Bound states of a waveguide dead end with one lead

· · · A · ·
· · B C D ·
E · F · G H
I J K · L ·
↓ · M · · ·

The lettered columns are 2, 1, 1, 2, 1 and 2 wide, and the rows, from the top, 2, 2, 2, 2 and 2 high. The arrow continues its row or column to infinity. With hard walls, bound the eigenvalues λₙ of −∇² below the continuum.

Bounds are rounded outwards (lower ones down, upper ones up). Gaps and binding energies come from the printed numbers.

The lead is 2 wide, so the continuum's edge is π²/4 = 2.467401. Hersch's method gives each shared border its own number p, and adds p∫ψ² over that border to the energy on one side and −p∫ψ² on the other, which changes nothing in total. Each piece then separates into intervals with these Robin coefficients at their ends (∞ at walls), and λ₁ is at least the lowest piece's level. The table gives each interval's two coefficients and its ground state, with rounded constants and coordinates measured within the piece, and adds up the exact levels, each rounded down.

piece | x ends: ground state | y ends: ground state | level ≥
A | (∞, ∞): sin(πx/2) | (−0.8, ∞): sinh(0.713(2−y)) | 2.467 − 0.508 = 1.959
B | (∞, −0.7): sin(0.921x) | (0.4, ∞): sin(0.979(2−y)) | 0.847 + 0.959 = 1.806
C | (0.7, 0.8): cos(0.771x − 0.74) | (∞, 0.8): sin(1.10y) | 0.593 + 1.209 = 1.802
D | (−0.8, ∞): sin(0.759(1−x)) | (1.4, ∞): sin(1.21(2−y)) | 0.576 + 1.473 = 2.049
E | (∞, ∞): sin(πx/2) | (−0.8, ∞): sinh(0.713(2−y)) | 2.467 − 0.508 = 1.959
F | (∞, ∞): sin(πx) | (−2.8, −0.4): cosh(2.80(2−y) − 0.14) | 9.869 − 7.841 = 2.028
G | (∞, 0.8): sin(1.96x) | (2.8, −1.4): sinh(1.40y + 0.55) | 3.836 − 1.951 = 1.885
H | (−0.8, ∞): sinh(0.713(2−x)) | (∞, ∞): sin(πy/2) | −0.508 + 2.467 = 1.959
I | (∞, 0.8): sin(1.10x) | (0.79, 0.8): cos(0.789y − 0.79) | 1.209 + 0.622 = 1.831
J | (−0.8, 0.8): exp(−0.8x) | (∞, ∞): sin(πy/2) | −0.640 + 2.467 = 1.827
K | (−0.8, ∞): sin(0.759(1−x)) | (2.8, 2.8): sin(1.17y + 0.40) | 0.576 + 1.377 = 1.953
L | (∞, ∞): sin(πx) | (∞, −2.8): sinh(2.80y) | 9.869 − 7.840 = 2.029
M | (∞, ∞): sin(πx) | (∞, −2.8): sinh(2.80y) | 9.869 − 7.840 = 2.029

The lead at I, with p = −0.79, has π²/4 − 0.79² ≥ 1.843. So λ₁ ≥ 1.802.

Cutting off a lead 1.5 widths down with a Robin wall of coefficient κ leaves a tail that costs at least its threshold minus κ². So λₙ is at least the smaller of that and the cut region's n-th level, which finite elements bound by Lehmann–Goerisch. The same functions, with tails that decay at the rate κ, give upper bounds. Binding is the edge minus the upper bound.

n | κ | lower | upper | binding/edge | gap/binding
1 | 0.6733 | 2.01379 | 2.01383 | 18.4% | 0.0088%
2 | 0.5717 | 2.14030 | 2.14036 | 13.3% | 0.018%

Neumann cuts at the arrows' tails leave level 3 at or above 3.391, so exactly two levels lie below the edge. The maps give the trial probabilities in percent (uncertified), with the sign of ψ, or ± where both signs matter.

n = 1, with 13% in the lead:
 ·  ·  · <1  ·  ·
 ·  · <1 <1 <1  ·
 8  · <1  · <1 <1
64 13  2  · <1  ·
 ·  · <1  ·  ·  ·

n = 2, with under 1% in the lead:
  ·   ·   · +18   ·   ·
  ·   ·  +5 +72  +5   ·
 <1   ·  <1   ·  <1  <1
 <1  <1  <1   ·  <1   ·
  ·   ·  <1   ·   ·   ·